A particle in a wavy disc with the harmonic 2

A hard wall follows (1.5ρ cos t, ρ sin t), with ρ = 1 + 0.1 cos 2t. Bound the lowest eigenvalue λ of the continuum −∇² inside.

Bounds, including those on the sums u and v, are rounded outwards (lower ones down, upper ones up). Percentages come from the printed bounds.

The area is 1.5075π, so Faber–Krahn gives λ ≥ 3.836. In polar coordinates, these two sums solve −∇²ψ = k²ψ exactly, for k = 2.12 and 2.13:

u = J₀(2.12r) + 0.82 J₂(2.12r) cos 2θ + 0.28 J₆(2.12r) cos 6θ
v = J₀(2.13r) + 0.82 J₂(2.13r) cos 2θ − 0.01 J₄(2.13r) cos 4θ + 0.27 J₆(2.13r) cos 6θ

Along the part of the wall that symmetry doesn't repeat, with each term rounded to four decimals and left out if that gives zero:

t | r, θ | u on the wall | v on the wall
0° | 1.650, 0.0° | −0.3799 + 0.3763 + 0.0071 = 0.0035 | −0.3821 + 0.3746 − 0.0021 + 0.0070 = −0.0026
7.5° | 1.637, 5.0° | −0.3759 + 0.3732 + 0.0059 = 0.0032 | −0.3783 + 0.3716 − 0.0019 + 0.0058 = −0.0028
15° | 1.599, 10.1° | −0.3626 + 0.3621 + 0.0030 = 0.0025 | −0.3654 + 0.3609 − 0.0014 + 0.0029 = −0.0030
22.5° | 1.539, 15.4° | −0.3359 + 0.3381 − 0.0002 = 0.0020 | −0.3395 + 0.3374 − 0.0008 − 0.0002 = −0.0031
30° | 1.462, 21.1° | −0.2916 + 0.2958 − 0.0022 = 0.0020 | −0.2960 + 0.2957 − 0.0001 − 0.0022 = −0.0026
37.5° | 1.371, 27.1° | −0.2270 + 0.2320 − 0.0026 = 0.0024 | −0.2321 + 0.2323 + 0.0004 − 0.0025 = −0.0019
45° | 1.275, 33.7° | −0.1435 + 0.1482 − 0.0017 = 0.0030 | −0.1491 + 0.1485 + 0.0007 − 0.0017 = −0.0016
52.5° | 1.178, 41.0° | −0.0474 + 0.0511 − 0.0005 = 0.0032 | −0.0533 + 0.0513 + 0.0007 − 0.0005 = −0.0018
60° | 1.088, 49.1° | 0.0516 − 0.0486 + 0.0003 = 0.0033 | 0.0457 − 0.0489 + 0.0005 + 0.0003 = −0.0024
67.5° | 1.011, 58.1° | 0.1424 − 0.1393 + 0.0005 = 0.0036 | 0.1367 − 0.1401 + 0.0003 + 0.0005 = −0.0026
75° | 0.951, 68.1° | 0.2148 − 0.2109 + 0.0002 = 0.0041 | 0.2093 − 0.2122 + 0.0002 = −0.0027
82.5° | 0.913, 78.8° | 0.2612 − 0.2565 − 0.0001 = 0.0046 | 0.2559 − 0.2581 − 0.0002 − 0.0001 = −0.0025
90° | 0.900, 90.0° | 0.2772 − 0.2721 − 0.0003 = 0.0048 | 0.2719 − 0.2738 − 0.0003 − 0.0003 = −0.0025

A fine grid with a bound on the second derivative proves u ≥ 0.0018 and v ≤ −0.0015 on the whole wall. As v(0) = 1, a nodal domain of v lies inside, so λ ≤ 2.13² = 4.5369. If u were negative somewhere inside, that nodal domain would have the level 2.12², and so by Faber–Krahn an area of at least 1.286π. For r ≤ 0.5, |Jₘ(x)| ≤ (x/2)ᵐ/m! gives u ≥ J₀(1.06) − 0.116 > 0. The remaining area 1.2575π is too small. So u is positive, and by Barta λ ≥ 2.12² = 4.4944. Linear programs for the coefficients, which must leave a margin for the gaps in the grid, give:

highest order | lower | upper | gap/upper | time
0 | 2.12 | 7.14 | 70% | 0.2 s
2 | 4.502 | 4.532 | 0.66% | 0.4 s
4 | 4.506 | 4.532 | 0.57% | 0.4 s
8 | 4.5184 | 4.5202 | 0.040% | 0.5 s

The best lower bound, 4.5184, beats Faber–Krahn by 18%.